Gap of a valence-bond solid of spins 2 and 1

An infinite chain repeats the sites A, B, C, of spins 2, 1, 2. H = Σhᵢ has P(3) on AB, 4P(3) on BC and 3P(2) + 3P(3) + 3P(4) on CA, where P(J) projects two neighbours on total spin J. Bound the bulk gap Δ.

All bounds are rounded outwards (lower ones down, upper ones up). The percentage width comes from the printed bounds, as does the percentage after “at least”, which is rounded down.

The ground state Ω has n = 1, 1, 3 spin-½ singlets on AB, BC, CA, which caps J at 2, 2, 1, and is unique by the AKLT argument. With x = Sᵢ·Sᵢ₊₁:
AB: J = 1, 2, 3 has x = −3, −1, 2, so h = (x + 3)(x + 1)/15
BC: J = 1, 2, 3 has x = −3, −1, 2, so h = 4(x + 3)(x + 1)/15
CA: J = 0, 1, 2, 3, 4 has x = −6, −5, −3, 0, 4, so h = (x + 6)(x + 5)(x − 2)(x − 3)/60

Upper bounds. The single mode ΣuᵢSᵢᶻΩ is orthogonal to Ω. Sᵢᶻ raises a bond's total spin J by at most 1, so the bond costs K|uᵢ − uᵢ₊₁|², with K the product of the top J's probability, the mean squared matrix element and the first penalty. Correlations are ⟨SᵢᶻSⱼᶻ⟩ = (Sᵢ+1)(Sⱼ+1)/3 times −n/(n+2) for each bond between.
bond | J: probability | squared element | K | −n/(n+2)
AB | 1: 1/2, 2: 1/2 | 2 → 3: 14/45 | 7/45 | −1/3
BC | 1: 1/2, 2: 1/2 | 2 → 3: 14/45 | 28/45 | −1/3
CA | 0: 2/5, 1: 3/5 | 1 → 2: 7/6 | 21/10 | −3/5
For uᵢ = (−1)ⁱ a cell has energy 518/45 and squared norm 104/7, so Δ ≤ 1813/2340. Multiplying uᵢ by 4, 4, −3 on A, B, C changes these to 1141/90 and 201/7, so Δ ≤ 0.442. Optimizing a plane wave that alters Ω's matrix-product tensors on 1, 2, 3, 4 sites (12, 42, 210, 678 parameters, 3 s) gives Δ ≤ 0.440, 0.4125, 0.4097, 0.4093 at a phase per cell of π. On 3 sites, waves with Sᶻ = 0, 1, 2 give 0.4097, 0.4097, 1.05.

On three sites the penalized spins of the two bonds overlap by 6j symbols. The lowest sectors of h₁ + h₂ with several states in which both bonds can be penalized:
sites | total spin | bond spins | overlaps | least nonzero level
ABC | 1 | 3 × 3 | [[1/15]] | 225E² − 1125E + 896 = 0, E = (75 − √2041)/30
ABC | 2 | 3 × 3 | [[1/5]] | 25E² − 125E + 96 = 0, E = (25 − √241)/10
ABC | 3 | 3 × 3 | [[2/5]] | 4/5
ABC | 4 | 3 × 3 | [[2/3]] | 9E² − 45E + 20 = 0, E = (15 − √145)/6
BCA | 1 | 3 × 2 | [[1/√15]] | 5E² − 35E + 56 = 0, E = (35 − √105)/10
BCA | 2 | 3 × 2,3 | [[√10/5,1/5]] | (E − 3)(25E² − 175E + 168) = 0, E = (35 − √553)/10
BCA | 3 | 3 × 2,3,4 | [[2√210/35,√30/10,1/√70]] | 3
BCA | 4 | 3 × 3,4 | [[√30/6,√6/6]] | 3
CAB | 1 | 2 × 3 | [[1/√15]] | 5E² − 20E + 14 = 0, E = (10 − √30)/5
CAB | 2 | 2,3 × 3 | [[√10/5], [1/5]] | (E − 3)(25E² − 100E + 42) = 0, E = (10 − √58)/5
CAB | 3 | 2,3,4 × 3 | [[2√210/35], [√30/10], [1/√70]] | 3
CAB | 4 | 3,4 × 3 | [[√30/6], [√6/6]] | 3
Over all sectors, listed or not, the nonzero levels are at least 0.493 on ABC; 1.1484 on BCA; 0.4768 on CAB. As H² ≥ Σ(hᵢ + hᵢ₊₁)² − Σhᵢ², and h² is at most its largest weight times h, H² ≥ γH holds with γ, set by BC, equal to 0.493 + 1.1484 − 4, which is not positive.

Lower bounds. Let εₘ be the least nonzero level of m consecutive terms with open ends. Terms more than 1 apart commute, so their products are ≥ 0, and ‖h‖ ≤ 4. Squaring the block and adding its translates, as Knabe did, then gives Δ ≥ (mεₘ − 4)/(m − 1), which no length below makes positive. More flexibly, a semidefinite program makes Σᵢⱼhᵢhⱼ/(m − |i − j|) − γΣhᵢ/m + Y⊗1 − 1⊗Y ≥ 0 on the block, where Y acts on the excited states of m − 1 terms, within each total spin. Over all translates Y cancels and only distant products are missing, so H² ≥ γH and Δ ≥ γ.
m | largest matrix | εₘ ≥ | its total spin and sites | unknowns in Y | γ | seconds
2 | 3 | 0.4768 | 2, CAB | 5 | fails (≈ −0.67) | 0.05
3 | 12 | 0.4296 | 2, CABC | 51 | 0.249 | 0.2
4 | 48 | 0.4569 | 3, BCABC | 651 | 0.390 | 1
5 | 135 | 0.4424 | 2, CABCAB | 8510 | 0.4063 | 97
6 | 564 | 0.4257 | 3, CABCABC | – | not run | 2

What mattered at m = 4. Each version of that inequality is limited by a worst block state (uncertified), whose products at distance 0, 1, … add up to about the best γ, in units of its energy. With Y = 0 it has 11, 24, 59, 6% of its energy on successive terms, whereas Y forces equal shares, on average over where the block starts.
version | % of its energy in the leading parts of h | products by distance | γ
Y = 0 | AB(3): 60, CA(2): 23, BC(3): 16, CA(3): 1 | 1.975, −2.045, 0.171, 0.002 | 0.102
no products beyond distance 1 | AB(3): 56, CA(2): 23, BC(3): 19, CA(3): 2, the rest: <1 | 2.067, −1.963 | 0.103
full | AB(3): 70, CA(2): 18, BC(3): 11, CA(3): 1 | 1.710, −1.443, 0.118, 0.004 | 0.390

So 0.4063 ≤ Δ ≤ 0.4093, a width of 0.73% of the upper bound. The bound from the best explicit u above is too high by at least 7.9%.